Choosing moments to bound the energy of butalene in the Pariser–Parr–Pople model

The molecule is C₆H₄, with the SMILES C1=CC2=C1C=C2. Its six carbons, numbered in that order, have one π orbital each, and the seven bonds are 1–2–3–4–5–6, 1–4 and 3–6. The Hamiltonian is H = −t Σ hᵢⱼ + U Σ nᵢ↑nᵢ↓ + Σ Vᵢⱼ(nᵢ − 1)(nⱼ − 1), where hᵢⱼ = Σσ (c†ᵢσ cⱼσ + h.c.) hops along a bond. Here t = 2.4 eV and U = 11.26 eV. The geometry is idealized as flat, with bonds of 1.4 Å and regular rings. The last sum has each pair of atoms once. At r Å apart, Vᵢⱼ is Ohno's form U/√(1 + (Ur/14.4)²) rounded to 0.01 eV, which at the shortest distances gives 7.59 eV at 1.40 Å, 6.11 eV at 1.98 Å and 4.68 eV at 2.80 Å.

E₀ is the lowest energy of this finite lattice model with six π electrons. Which of 10 families of constraints raise a lower bound on it most?

Bounds are rounded outwards (lower ones down, upper ones up). Unless stated otherwise, gaps and percentages come from the printed numbers.

The Hückel levels are ±5.794, ±2.400 and ±0.994 eV, so six free electrons close a shell below a gap of 1.988 eV, at a total of −18.38 eV. With the interaction, the best determinant found, which breaks spin symmetry with |n↑ − n↓| up to 0.37, gives E₀ ≤ −12.176 eV, and a Lanczos vector of spin 0 over 400 determinants gives E₀ ≤ −13.213 eV. Their difference, 1.037 eV, serves as the correlation energy.

A ground state makes the matrix ⟨A†B⟩ positive semidefinite for A, B in any list of operators, and has ⟨A†(Σnᵢ − 6)⟩ = 0, so the least ⟨H⟩ under these conditions is a lower bound. The first list has 1, cᵢσ, nᵢ, nᵢ↑nᵢ↓, cᵢ↑cᵢ↓, the spins Sᵢ and their adjoints. Averaging over spin rotations, particle–hole conjugation and the four permutations of the atoms that preserve H leaves 30 unknown moments, and the bound is −18.377 eV, which up to rounding is no better than dropping the interaction. No state has the optimal moments found. They make atom 3 empty, single and double with probabilities p₀ = 0.000, p₁ = 1.000 and p₂ = 0.000, for which Cauchy–Schwarz limits √(⟨h₂₃⟩² + ⟨h₃₄⟩² + ⟨h₃₆⟩²) to √(8p₁)(√p₀ + √p₂) = 0.00, yet they have √(1.414² + 0.000² + 1.414²) = 2.00.

At atom 3 the equations of motion are
  [c₃↑, H] = −2.4c₂↑ − 2.4c₄↑ − 2.4c₆↑ + 11.26n₃↓c₃↑ + φc₃↑,
  [n₃↓c₃↑, H] = 11.26n₃↓c₃↑ + φn₃↓c₃↑ − 2.4(n₃↓c₂↑ − S⁻₃c₂↓ + c†₂↓c₃↑c₃↓) − 2.4(n₃↓c₄↑ − S⁻₃c₄↓ + c†₄↓c₃↑c₃↓) − 2.4(n₃↓c₆↑ − S⁻₃c₆↓ + c†₆↓c₃↑c₃↓),
where φ = 7.59(n₂ − 1) + 7.59(n₄ − 1) + 7.59(n₆ − 1) + 6.11(n₁ − 1) + … is the potential of the other atoms.
They suggest some of these 10 candidates, each taken together with adjoints, spin-rotated images and i ↔ j:
- Hubbard operators: nᵢ↓cᵢ↑ on the 6 atoms
- singlet pairs: cᵢ↑cⱼ↓ − cᵢ↓cⱼ↑ on the 7 bonds
- triplet pairs: cᵢ↑cⱼ↑ on the 7 bonds
- spin-dressed electrons: Sᶻᵢcⱼ↑ + S⁻ᵢcⱼ↓ on the 7 bonds
- charge-dressed electrons: nᵢcⱼ↑ on the 7 bonds
- pair-dressed holes: c†ⱼ↓cᵢ↑cᵢ↓ on the 7 bonds
- spin-3/2 operators: S⁺ᵢcⱼ↓ on the 7 bonds
- spin twists: Sᵢ×Sⱼ on the 7 bonds
- distant pair dressings: c†ₖ↓cᵢ↑cᵢ↓ on the 6 pairs i, k two bonds apart
- two-site density matrices: ρ ⪰ 0 on the 7 bonds

Each round tries every candidate left. The table gives the share of the remaining gap that it closes, and the best is kept. A row ends when its family is kept. Nothing tried in round 6 reaches 2%, so we stop there. Figures for sets whose bounds aren't printed use unrounded values.

candidate | round 1 | round 2 | round 3 | round 4 | round 5 | round 6
Hubbard operators | 50%
singlet pairs | 23% | 0% | 0% | 0% | 0% | 0%
triplet pairs | 0% | 0% | 0% | 0% | 0% | 0%
spin-dressed electrons | 0% | 4% | 38%
charge-dressed electrons | 41% | 72%
pair-dressed holes | 24% | 1% | 25% | 26%
spin-3/2 operators | 0% | 0% | 0% | 0.4% | 0.2% | 1%
spin twists | 0% | 0% | 0% | 0% | 0% | 0%
distant pair dressings | 0% | 6% | 8% | 10% | 19%
two-site density matrices | 17% | 1% | 0% | 0% | 0% | 0%

round | added | moments | largest block | seconds for the kept set | E₀ ≥ | gap/correlation energy
1 | Hubbard operators | 37 | 4 | 0.07 | −15.810 | 250%
2 | charge-dressed electrons | 62 | 8 | 0.1 | −13.943 | 70%
3 | spin-dressed electrons | 98 | 12 | 0.1 | −13.668 | 44%
4 | pair-dressed holes | 145 | 16 | 0.1 | −13.549 | 32%
5 | distant pair dressings | 195 | 19 | 0.2 | −13.486 | 26%

The spin-dressed electrons work together with the charge-dressed electrons: they raise the bound by 0.103 eV in round 2, but by 0.275 eV in round 3. Once the Hubbard operators are in, the gain from pair-dressed holes falls from 1.228 eV to 0.015 eV. Leaving one family out of the final set multiplies its gap by 5.4 (Hubbard operators), 6.7 (charge-dressed electrons), 1.67 (spin-dressed electrons), 1.50 (pair-dressed holes) and 1.23 (distant pair dressings).

Here are some uncertified moments of the optima found, beside the symmetry-averaged trial state's. Spin correlations are left out where the energy needn't fix them yet.

moment | round 1 | round 2 | round 5 | trial state
⟨n₁↑n₁↓⟩ | 0.182 | 0.153 | 0.176 | 0.181
⟨n₃↑n₃↓⟩ | 0.209 | 0.164 | 0.188 | 0.192
⟨h₁₂⟩ | 1.005 | 1.075 | 1.001 | 1.000
⟨h₁₄⟩ | 1.345 | 1.200 | 1.277 | 1.315
⟨h₃₄⟩ | 0.115 | 0.211 | 0.107 | 0.002
⟨S₁·S₂⟩ | – | – | −0.174 | −0.160
⟨S₁·S₄⟩ | – | – | −0.269 | −0.262
⟨S₃·S₄⟩ | – | – | −0.067 | −0.042

The mean occupations per one-electron orbital, each rounded on its own, are:

level | round 1 | round 2 | round 5 | trial state
−5.794 | 1.998 | 1.989 | 1.984 | 1.979
−2.400 | 1.968 | 1.901 | 1.893 | 1.902
−0.994 | 1.904 | 1.709 | 1.822 | 1.880
0.994 | 0.096 | 0.291 | 0.178 | 0.120
2.400 | 0.032 | 0.099 | 0.107 | 0.098
5.794 | 0.002 | 0.011 | 0.016 | 0.021

With the multipliers checked in interval arithmetic, the families kept give −13.486 ≤ E₀ ≤ −13.213 eV. For the plain Hubbard model on the same graph, in units of t, here is the bracket with the first list and Hubbard operators, and the share of it that one more family closes.

model | Hubbard, U = 1t | Hubbard, U = 2t | Hubbard, U = 4t
E₀ ≤ | −6.281 | −5.159 | −3.619
E₀ ≥ | −6.384 | −5.466 | −4.220
singlet pairs | 0% | 0% | 0%
triplet pairs | 0% | 0% | 0%
spin-dressed electrons | 60% | 61% | 60%
charge-dressed electrons | 23% | 18% | 16%
pair-dressed holes | 8% | 6% | 5%
spin-3/2 operators | 0% | 0% | 0%
spin twists | 0% | 0% | 0%
distant pair dressings | 18% | 12% | 5%
two-site density matrices | 0% | 0% | 0%